Exactly solvable pieces for the spin-5/2 Heisenberg model on a bond-depleted face-centred cubic lattice, J = (1, 1, 1)

Spins 5/2 sit on an infinite face-centred cubic lattice with 1/3 of its bonds removed. Its 3D cell has three sites (A, B1, B2), and B1(0,−1,0) is B1 shifted by (0,−1,0) cells. Each cell's twelve bonds form three symmetry classes:
class 1, J₁ = 1: A–B1, A–B1(0,−1,0), A–B1(1,−1,0), A–B2, A–B2(1,0,0), A–B2(1,−1,0) (making sheets)
class 2, J₂ = 1: B1–B2(0,0,1), B1–B2(1,0,1), B1–B2(0,1,1) (making sheets)
class 3, J₃ = 1: A–A(1,0,0), A–A(0,1,0), A–A(1,−1,0) (making sheets)
H = Σ J Sᵢ·Sⱼ counts each bond once, with ħ = 1. Bound the ground-state energy per site, e.

Decimal bounds are rounded outwards (lower ones down, upper ones up). Gaps and percentages come from the printed numbers.

Let cₖ be the mean of ⟨S·S⟩ over class k. The classes have 2, 1 and 1 bonds per site, so e = 2c₁ + c₂ + c₃. An operator inequality on a small piece, averaged over its symmetry copies, constrains c₁, c₂ and c₃ in any state. Minimizing e under such constraints gives a lower bound. A piece's sites are numbered as listed, and a sum of spins shares its letter with its quantum number.

Single bonds allow −35/4 ≤ c₁, c₂, c₃ ≤ 25/4, so e ≥ −35, with the optimum c = (−35/4, −35/4, −35/4).

Stars.
(a) On the six-arm star {B1, A, A(0,1,0), B2(0,0,1), A(−1,1,0), B2(1,0,1), B2(0,1,1)}, K = S₂+…+S₇ and T = S₁+K give S₁·K = (1/2)T(T+1) − (1/2)K(K+1) − 35/8, with minimum −40 at (K, T) = (15, 25/2) (next −75/2 at (14, 23/2), then −35 at (13, 21/2)). Its bonds 1–2, 1–3, 1–5 (class 1) and 1–4, 1–6, 1–7 (class 2) give 3c₁ + 3c₂ ≥ −40, which the last optimum's −105/2 violates.
(b) On the twelve-arm star {A, B1, B2, A(1,0,0), A(−1,0,0), A(0,1,0), A(0,−1,0), B1(0,−1,0), B2(1,0,0), A(1,−1,0), A(−1,1,0), B1(1,−1,0), B2(1,−1,0)}, K = S₂+…+S₁₃ and T = S₁+K give S₁·K = (1/2)T(T+1) − (1/2)K(K+1) − 35/8, with minimum −155/2 at (K, T) = (30, 55/2) (next −75 at (29, 53/2), then −145/2 at (28, 51/2)). Its six class-1 and six class-3 bonds give 6c₁ + 6c₃ ≥ −155/2, which the last optimum's −105 violates.
By (a) and (b), e = (1/3)(3c₁ + 3c₂) + (1/6)(6c₁ + 6c₃) ≥ −40/3 − 155/12 = −105/4, now at c = (−25/4, −85/12, −20/3).

Simplices.
(c) On the tetrahedron {A, A(1,0,0), A(0,1,0), B2(1,0,0)}, T = S₁+S₂+S₃+S₄ gives S₁·S₂ + S₁·S₃ + S₁·S₄ + S₂·S₃ + S₂·S₄ + S₃·S₄ = (1/2)T(T+1) − 35/2, with minimum −35/2 at T = 0 (next −33/2 at 1, then −29/2 at 2). Its bonds 1–4, 2–4, 3–4 (class 1) and 1–2, 1–3, 2–3 (class 3) give 3c₁ + 3c₃ ≥ −35/2, which the last optimum's −155/4 violates.
By (a) and (c), e = (1/3)(3c₁ + 3c₂) + (1/3)(3c₁ + 3c₃) ≥ −40/3 − 35/6 = −115/6, now at c = (−20/3, −20/3, 5/6).

Complete multipartite pieces gain nothing, as c = (−20/3, −20/3, 5/6) still satisfies all 6 inequalities kept for these pieces, which aren't listed here.

Pieces with weighted inner bonds.
(d) On the tetrahedron {B1, A, A(0,1,0), A(−1,1,0)}, K = S₂+S₃+S₄ and T = S₁+K give 9S₁·K + 5(S₂·S₃ + S₂·S₄ + S₃·S₄) = (9/2)T(T+1) − 2K(K+1) − 105, with minimum −255/2 at (K, T) = (7/2, 1) and (9/2, 2) (next −245/2 at (5/2, 0) and (11/2, 3), then −227/2 at (5/2, 1)). Its bonds 1–2, 1–3, 1–4 (class 1) and 2–3, 2–4, 3–4 (class 3), counted with their weights, give 27c₁ + 15c₃ ≥ −255/2, which the last optimum's −335/2 violates.
(e) On the 5-site piece {B1, B2(0,0,1), A, A(0,1,0), A(−1,1,0)}, K = S₃+S₄+S₅, L = S₂+K and T = S₁+L give 11S₁·L + 5(S₃·S₄ + S₃·S₅ + S₄·S₅) = (11/2)T(T+1) − (11/2)L(L+1) + (5/2)K(K+1) − 455/4, with minimum −895/4 at (K, L, T) = (9/2, 7, 9/2) and (11/2, 8, 11/2) (next −875/4 at (7/2, 6, 7/2) and (13/2, 9, 13/2)). Its bonds 1–3, 1–4, 1–5 (class 1), 1–2 (class 2) and 3–4, 3–5, 4–5 (class 3), counted with their weights, give 33c₁ + 11c₂ + 15c₃ ≥ −895/4, which the last optimum's −1685/6 violates.
(f) On the 7-site piece {B1, B2(0,0,1), B2(1,0,1), B2(0,1,1), A, A(0,1,0), A(−1,1,0)}, K = S₅+S₆+S₇, L = S₂+S₃+S₄+K and T = S₁+L give 9S₁·L + 5(S₅·S₆ + S₅·S₇ + S₆·S₇) = (9/2)T(T+1) − (9/2)L(L+1) + (5/2)K(K+1) − 105, with minimum −1185/4 at (K, L, T) = (7/2, 11, 17/2) and (9/2, 12, 19/2) (next −1165/4 at (5/2, 10, 15/2) and (11/2, 13, 21/2)). Its bonds 1–5, 1–6, 1–7 (class 1), 1–2, 1–3, 1–4 (class 2) and 5–6, 5–7, 6–7 (class 3), counted with their weights, give 27c₁ + 27c₂ + 15c₃ ≥ −1185/4, which the last optimum's −695/2 violates.
By (d), (e) and (f), e = (4/405)(27c₁ + 15c₃) + (1/30)(33c₁ + 11c₂ + 15c₃) + (19/810)(27c₁ + 27c₂ + 15c₃) ≥ −34/27 − 179/24 − 1501/216 = −47/3, now at c = (−55/12, −25/4, −1/4).

Trial states give upper bounds.
Put B1 and B2 down and A up, reversing with each step along the third axis. Then 6 of 6, 3 of 3 and 0 of 3 bonds are antiparallel, so c = (−25/4, −25/4, 25/4) and e ≤ −25/2 = −12.5.
On each antiparallel bond, with i up and j down, now apply exp(−2iθ SˣᵢSʸⱼ), and write s = sin θ, u = cos θ. These gates commute, and a partner of spin S shortens a site's mean spin by u^(2S). Summing 2S over a site's partners gives m = 30. With g = uᵐ⁻¹, a gated bond's ⟨S·S⟩ is multiplied by gᵢgⱼ + s(gᵢ + gⱼ), and any other's by u^(2S) for each partner that its ends don't share:
  c₁ = −(25/4)u⁵⁸ − (25/2)su²⁹
  c₂ = −(25/4)u⁵⁸ − (25/2)su²⁹
  c₃ = (25/4)u⁴⁰
At s = 0.04, c ≈ (−6.4549, −6.4549, 6.0530) and e ≤ −13.3117.

Each row keeps the pieces above it, except in the last column. Gaps run from the exact fractions above to the −13.3117 of the gated state, relative to its magnitude.
pieces added | inequalities kept for these pieces (the strongest for each left side) | e ≥ | gap | e ≥ from these and single bonds
single bonds | 6 | −35.0000 | 163% | −35.0000
stars | 13 | −26.2500 | 97% | −26.2500
simplices | 3 | −19.1667 | 44% | −21.5000
complete multipartite pieces | 6 | −19.1667 | 44% | −28.7500
pieces with weighted inner bonds | 403 | −15.6667 | 18% | −15.6667
The last column also rests on:
  2c₁ + c₃ ≥ −51/4, from equal weights on the triangle {A, B1, A(0,1,0)}
  2c₁ + 2c₂ ≥ −30, from equal weights on the square {A, B1(0,0,−1), B2, B2(1,0,0)} (opposite corners first)
  4c₁ + 4c₃ ≥ −55, from equal weights on the complete bipartite graph of 2 + 4 sites {A, A(1,0,0), A(0,1,0), B2(1,0,0), A(1,−1,0), B1(1,−1,0)}
  for simplices, e = c₂ + (2c₁ + c₃) ≥ −35/4 − 51/4 = −43/2
  for complete multipartite pieces, e = (1/2)(2c₁ + 2c₂) + (1/4)(4c₁ + 4c₃) ≥ −15 − 55/4 = −115/4
Of the inequalities kept in all rows together, 416 aren't printed above, as no bound in the table needs them.

So −15.6667 ≤ e ≤ −13.3117. The gated state leaves slack 44.0127 in (d), 30.5294 in (e) and 38.4804 in (f). Multiplied by 4/405, 1/30 and 19/810, that is 18.5%, 43.2% and 38.3% of the gap of 2.3550. With e ≤ −13.3117, single bonds and the lettered inequalities force −8.195 ≤ c₁ ≤ 0.456; c₂ ≤ −3.172; c₃ ≥ −6.289.